Certified bond orders and spin correlations of benzocyclobutadiene in the Pariser–Parr–Pople model

The molecule is C₈H₆, with the SMILES C1=Cc2ccccc21. Its eight carbons, numbered in that order, have one π orbital each, and the nine bonds are 1–2–…–8, 1–8 and 3–8. The Hamiltonian is H = −t Σ hᵢⱼ + U Σ nᵢ↑nᵢ↓ + Σ Vᵢⱼ(nᵢ − 1)(nⱼ − 1), where hᵢⱼ = Σσ (c†ᵢσ cⱼσ + h.c.) hops along a bond. Here t = 2.4 eV and U = 11.26 eV. The geometry is idealized as flat, with bonds of 1.4 Å and regular rings. The last sum has each pair of atoms once. At r Å apart, Vᵢⱼ is Ohno's form U/√(1 + (Ur/14.4)²) rounded to 0.01 eV, which at the shortest distances gives 7.59 eV at 1.40 Å, 6.11 eV at 1.98 Å and 5.25 eV at 2.425 Å.

Consider the lowest state of this finite lattice model with eight π electrons and total spin S = Sᶻ = 0, or the equal mixture if there are several. We bound its expectation values of 11 local operators X, such as h₁₂, n₁↑n₁↓ and S₁·S₂. A bond's order is ⟨hᵢⱼ⟩/2.

Bounds are rounded outwards (lower ones down, upper ones up, after a tiny safety margin that can shift even round values). Ratios and percentages come from the printed numbers.

The Hückel levels are ±5.654, ±3.545, ±2.629 and ±0.630 eV, so eight free electrons close a shell below a gap of 1.260 eV. Atom by atom, the frontier orbitals are (0.48, 0.48, −0.36, −0.22, 0.30, 0.30, −0.22, −0.36) at −0.630 eV and (0.48, −0.48, −0.36, 0.22, 0.30, −0.30, −0.22, 0.36) at 0.630 eV. A Lanczos vector of spin 0 over 4900 determinants shows that the lowest singlet has ⟨H⟩ ≤ −18.0845 eV, against −16.8826 eV for the best determinant found, a correlation energy of 1.2019 eV. So that singlet's ⟨X⟩ lies between the least and greatest values over all moments that obey its ceiling on ⟨H⟩, make ⟨A†B⟩ a positive semidefinite matrix, and have ⟨A†Z⟩ = 0 for Z = Σnᵢ − 8 and the total Sᶻ and S⁺. They are also invariant under spin rotations, particle–hole conjugation and the symmetry (1↔2, 3↔8, 4↔7, 5↔6). A and B run over 1, cᵢσ, nᵢ, nᵢ↑nᵢ↓, cᵢ↑cᵢ↓ and the spins Sᵢ and the families below, together with adjoints, spin-rotated images and i ↔ j.

level | added | moments | ⟨H⟩ ≥ | room under the ceiling | room/correlation energy | seconds for all X
1 | nᵢ↓cᵢ↑ on the 8 atoms | 100 | −21.7093 | 3.6248 | 302% | 1.8
2 | c†c and cc on all 28 pairs (the D, Q and G conditions); Sᶻᵢcⱼ↑ + S⁻ᵢcⱼ↓ on the 9 bonds | 454 | −18.3203 | 0.2358 | 20% | 16
3 | nᵢcⱼ↑ on the 9 bonds; c†ⱼ↓cᵢ↑cᵢ↓ on the 9 bonds; Sᶻᵢcₖ↑ + S⁻ᵢcₖ↓ on the 10 pairs i, k two bonds apart | 956 | −18.2581 | 0.1736 | 14% | 47
4 | stationarity conditions, ⟨[H, A†B]⟩ = 0, true of any eigenstate, for A and B of the form cᵢ↑ or nᵢ↓cᵢ↑ | 978 | −18.2578 | 0.1733 | 14% | 48

Each end of each interval on ⟨X⟩ has its own verified certificate.

X | free electrons | level 1 | level 2 | level 3 | level 4 | symmetry-averaged trial state
h₁₂ | 1.795 | [−1.07, 2.01] | [1.11, 1.91] | [1.193, 1.881] | [1.237, 1.855] | 1.671
h₁₈ | 0.430 | [−0.37, 1.98] | [0.16, 0.79] | [0.194, 0.728] | [0.259, 0.690] | 0.390
h₃₄ | 1.457 | [0.06, 1.97] | [1.06, 1.61] | [1.107, 1.576] | [1.200, 1.486] | 1.390
h₃₈ | 1.100 | [−0.87, 1.99] | [0.61, 1.39] | [0.670, 1.343] | [0.801, 1.193] | 1.034
h₄₅ | 1.125 | [−0.15, 1.98] | [0.77, 1.42] | [0.825, 1.385] | [0.961, 1.268] | 1.111
h₁₂ − h₁₈ | 1.365 | [−2.62, 2.23] | [0.37, 1.71] | [0.508, 1.654] | [0.568, 1.564] | 1.281
n₁↑n₁↓ | 0.250 | [0.00, 0.48] | [0.090, 0.226] | [0.099, 0.218] | [0.109, 0.218] | 0.157
n₃↑n₃↓ | 0.250 | [0.03, 0.47] | [0.135, 0.250] | [0.147, 0.243] | [0.151, 0.242] | 0.197
S₁·S₂ | −0.302 | [−0.75, 0.75] | [−0.57, −0.29] | [−0.550, −0.321] | [−0.532, −0.332] | −0.454
S₁·S₈ | −0.017 | [−0.69, 0.69] | [−0.23, 0.05] | [−0.199, 0.032] | [−0.197, 0.031] | −0.055
S₃·S₅ | 0.000 | [−0.66, 0.66] | [−0.042, 0.098] | [−0.020, 0.090] | [−0.020, 0.089] | 0.044

Level 2 proves that bond 1–2 has a higher order than 1–8 and that the interaction lowers ⟨n₁↑n₁↓⟩. Level 3 proves that the interaction lowers ⟨S₁·S₂⟩ and that the interaction lowers ⟨n₃↑n₃↓⟩. No level proves that the spins on atoms 3 and 5 are ferromagnetically correlated, as in the trial state. Subtracting level 4's intervals of h₁₂ and h₁₈ would give [0.547, 1.596], 1.05 times as wide as bounding the difference itself. Stationarity narrows the intervals by 1% for S₃·S₅ up to 45% for h₄₅.

A worse trial state raises the ceiling. At level 3 the interval for h₁₈ then grows like this:

ceiling raised by | room | interval | width/√room
0 | 0.1736 | [0.194, 0.728] | 1.3
0.2 | 0.3736 | [0.108, 0.904] | 1.3
0.5 | 0.6736 | [0.026, 1.114] | 1.3
3 | 3.1736 | [−0.329, 1.958] | 1.3

From the first row to the third, the width goes as the room to the power 0.52, near the ½ expected if the least energy at fixed ⟨X⟩ is quadratic in ⟨X⟩.